Smearing bounds for an electron gas

Point charges Z fill space on a rigid background of charge density −3/(4πr_s³), with Coulomb forces, in Hartree units. We bound the ground-state energy per particle, ε, at r_s = 0.5, 2, 30 and 150.

Species | Fixed share | Z | Principal masses | Statistics
A | 1 | 1 | 1, 1, 10 | Fermi, two flavours

Bounds are rounded outwards (lower ones down, upper ones up). Gaps come from the printed numbers.

Following Lieb and Narnhofer, smear each charge over a radius R, with a share Q(y) of it within yR. By Newton's theorem that lowers the repulsion, and with the self-energies Z²α/R added the electrostatic energy is positive. Here α = (1 + ∫₀¹Q²/y² dy)/2. The background costs ZβR²/(2r_s³) more, with β = ∫₀¹y² dQ. The best R = r_s∛(Zα/β) bounds the potential energy by −cZ^(5/3)/r_s, where c = (3/2)∛(α²β).

(a) The density ∝ (1 + 3y³)(1 − y³)/y² has Q = (14/15)y + (7/15)y⁴ − (2/5)y⁷, so Q²/y² = 196/225 + (196/225)y³ − (119/225)y⁶ − (28/75)y⁹ + (4/25)y¹². Then 2α = 1 + 196/225 + 49/225 − 17/225 − 14/375 + 4/325 = 3231/1625, and β = 14/45 + 14/45 − 14/45 = 14/45. So ∛(α/β) = 1.473 and c ≤ 1.0125.

(b) The density ∝ y³(1 + y³)(1 − y⁴) has Q = (195/118)y⁶ + (65/59)y⁹ − (117/118)y¹⁰ − (45/59)y¹³, so Q²/y² = (38025/13924)y¹⁰ + (12675/3481)y¹³ − (22815/6962)y¹⁴ + (4225/3481)y¹⁶ − (16380/3481)y¹⁷ + (13689/13924)y¹⁸ − (5850/3481)y²⁰ + (5265/3481)y²¹ + (2025/3481)y²⁴. Then 2α = 1 + 38025/153164 + 12675/48734 − 1521/6962 + 4225/59177 − 910/3481 + 13689/264556 − 1950/24367 + 5265/76582 + 81/3481 = 100738898/86575951, and β = 585/472 + 585/649 − 195/236 − 39/59 = 3393/5192. So ∛(α/β) = 0.9620 and c ≤ 0.9072.

(c) The density ∝ (1 − y³)²/y has Q = (20/9)y² − (16/9)y⁵ + (5/9)y⁸, so Q²/y² = (400/81)y² − (640/81)y⁵ + (152/27)y⁸ − (160/81)y¹¹ + (25/81)y¹⁴. Then 2α = 1 + 400/243 − 320/243 + 152/243 − 40/243 + 5/243 = 440/243, and β = 10/9 − 80/63 + 4/9 = 2/7. So ∛(α/β) = 1.469 and c ≤ 0.9246.

The uniform ball has α = β = 3/5 and c = 9/10, the best of these. Ideal Fermi seas, with the masses' geometric mean, bound the kinetic energy by 0.51287/r_s². From above, fermions take the best of a Fermi sea, a polarized one and a polarized determinant of Gaussians on a bcc lattice.

r_s | 0.5 | 2 | 30 | 150
ε ≥, (a) | 0.026 | −0.3781 | −0.03319 | −0.006728
ε ≥, (b) | 0.237 | −0.3254 | −0.02968 | −0.006026
ε ≥, (c) | 0.202 | −0.3341 | −0.03026 | −0.006142
ε ≥, uniform balls | 0.251 | −0.3218 | −0.02944 | −0.005978
ε ≤ | 1.230 (sea) | −0.0772 (sea) | −0.02222 (crystal) | −0.005288 (crystal)
best gap/(0.9/r_s) | 54% | 54% | 24% | 12%